Delsarte–Yudin bounds for 76 particles on the sphere S⁷ with the exponential repulsion exp(−3r)

N = 76 classical particles lie on the unit sphere in ℝ⁸, and r is the chord between two. The energy E sums exp(−3r) over all 2850 pairs, and E₀ is its minimum.

Bounds are rounded outwards (lower ones down, upper ones up). Gaps come from the printed bounds.

Write exp(−3r) as f(t), with t = x·y = 1 − r²/2. The zonal polynomials of S⁷ are P₁ = t, P₂ = (8t² − 1)/7, P₃ = (10t³ − 3t)/7, P₄ = (40t⁴ − 20t² + 1)/21, P₅ = (56t⁵ − 40t³ + 5t)/21, P₆ = (896t⁶ − 840t⁴ + 180t² − 5)/231, … By the addition theorem, each structure factor S_k = 1 + (1/38) Σ_pairs P_k(t) is a sum of squares. For h = Σ c_k P_k,
E = 2888 c₀ − 38 h(1) + Σ_pairs (f − h) + 38 Σ_(k≥1) c_k S_k,
so E₀ ≥ 2888 c₀ − 38 h(1) if h ≤ f and c₁, c₂, … ≥ 0.

Where should h touch f? The uniform moments are ⟨t^j⟩ = 0, 1/8, 0, 3/80, 0, 1/64, … If S₁ to S_m vanished, a particle's 75 partners would have Σ t^j = 76⟨t^j⟩ − 1 = −1, 17/2, −1, 37/20, −1, 3/16, … up to j = m. Rule m, the Gauss or Radau quadrature for these sums, puts w partners at each root t of a polynomial. As f's derivatives are nonnegative, its Hermite interpolant there is an h ≤ f. Each has c_k ≥ 0, and proves E₀ ≥ 38 Σ w f. The last column is the rule's own 1 + Σ w P_(m+1)(t), which no real configuration can make negative. All entries are calculated from the unrounded t and w.
m | polynomial | t (w) | f(t) | lower bound | S_(m+1)
1 | 75t + 1 | −0.013 (75) | 0.01397 | 39.8 | −9.7
2 | (t + 1)(148t − 15) | −1 (7.81), 0.101 (67.19) | 0.002479, 0.01792 | 46.48 | −9.6
3 | 134t² + 14t − 15 | −0.391 (33.19), 0.286 (41.81) | 0.006714, 0.02776 | 52.578 | −1.5
4 | (t + 1)(150t² − 2t − 15) | −1 (1.11), −0.310 (37.55), 0.323 (36.34) | 0.002479, 0.007787, 0.03047 | 53.296 | −0.24
5 | 80t³ + 70t² − 10t − 7 | −0.906 (1.71), −0.295 (37.6), 0.327 (35.68) | 0.002857, 0.007996, 0.03078 | 53.342 | 3.2
At m = 6, the rule has a root outside (−1, 1). Rule 5 has S₇ = 0.85, S₈ = 0.27, S₉ = 0.78, S₁₀ = 1.4, S₁₁ = 1.1, and nothing negative up to k = 20, so by duality those degrees add nothing.

For an explicit h of degree 5, round the nodes to −0.9, −0.9, −0.3, −0.3, 0.3, 0.3 (doubled where h is tangent). Calculated unrounded and shown to 6 decimals, f's divided differences are
order 0: 0.002885, 0.002885, 0.007928, 0.007928, 0.028735, 0.028735
order 1: 0.004441, 0.008404, 0.01475, 0.034678, 0.072856
order 2: 0.006606, 0.010577, 0.033213, 0.06363
order 3: 0.006617, 0.018864, 0.050695
order 4: 0.010205, 0.026526
order 5: 0.013601
h = 0.002885 + 0.004441(t + 0.9) + 0.006606(t + 0.9)² + 0.006617(t + 0.9)²(t + 0.3) + 0.010205(t + 0.9)²(t + 0.3)² + 0.013601(t + 0.9)²(t + 0.3)²(t − 0.3)
= 0.014287 + 0.030226t + 0.041443t² + 0.048247t³ + 0.038767t⁴ + 0.013601t⁵
= 0.020922 + 0.0464 P₁ + 0.053224 P₂ + 0.040573 P₃ + 0.020353 P₄ + 0.0051 P₅.
Here f − h = (t + 0.9)²(t + 0.3)²(t − 0.3)² f⁽⁶⁾(ξ)/720 ≥ 0, h(1) = 0.186572 and E₀ ≥ 53.33.

The best of 1000 numerical descents has, numerically, 4 kinds of site (32 + 24 + 16 + 4), with t from −1 to 0.425. Its verified energy gives 53.342 ≤ E₀ ≤ 53.489. Random positions average 62.537, so the correlation energy (the amount that the upper bound saves) is 9.048. Relative to the correlation energy, the gap is 151% at degree 1, 77% at 2, 10% at 3, 2.1% at 4 and 1.6% at 5.

Of the remaining gap of 0.147, Σ (f − h) supplies 47.2% (all shares are uncertified, and from unrounded values). Here the trial's pairs are assigned to the relaxed optimum's nearest shell in t:
r | partners, relaxed | partners, trial | share of gap
1.160 | 35.7 | 34.47 | 26.7%
1.610 | 37.6 | 39.53 | 19.1%
1.953 | 1.71 | 1 | 1.4%
The S_k supply 52.8%. Forbidding P_k at degree 5 adds the last column to the relative gap. A 0 means zero within the solvers' tolerance.
k | c_k | relaxed S_k | trial S_k | share of gap | loss
1 | 0.0468 | 0 | 0 | 0% | 413%
2 | 0.0541 | 0 | 0.0011 | 1.6% | 149%
3 | 0.0419 | 0 | 0 | 0% | 68%
4 | 0.0214 | 0 | 0.092 | 51.2% | 8.4%
5 | 0.00546 | 0 | 0 | 0% | 0.51%

No slack term can exceed the gap, so a ground state has every r ≥ 0.39 (by interval bounds on the last f − h; the trial's least is 1.073) and S₁ ≤ 0.147/(38c₁) ≤ 0.083, or |Σx| ≤ 2.6.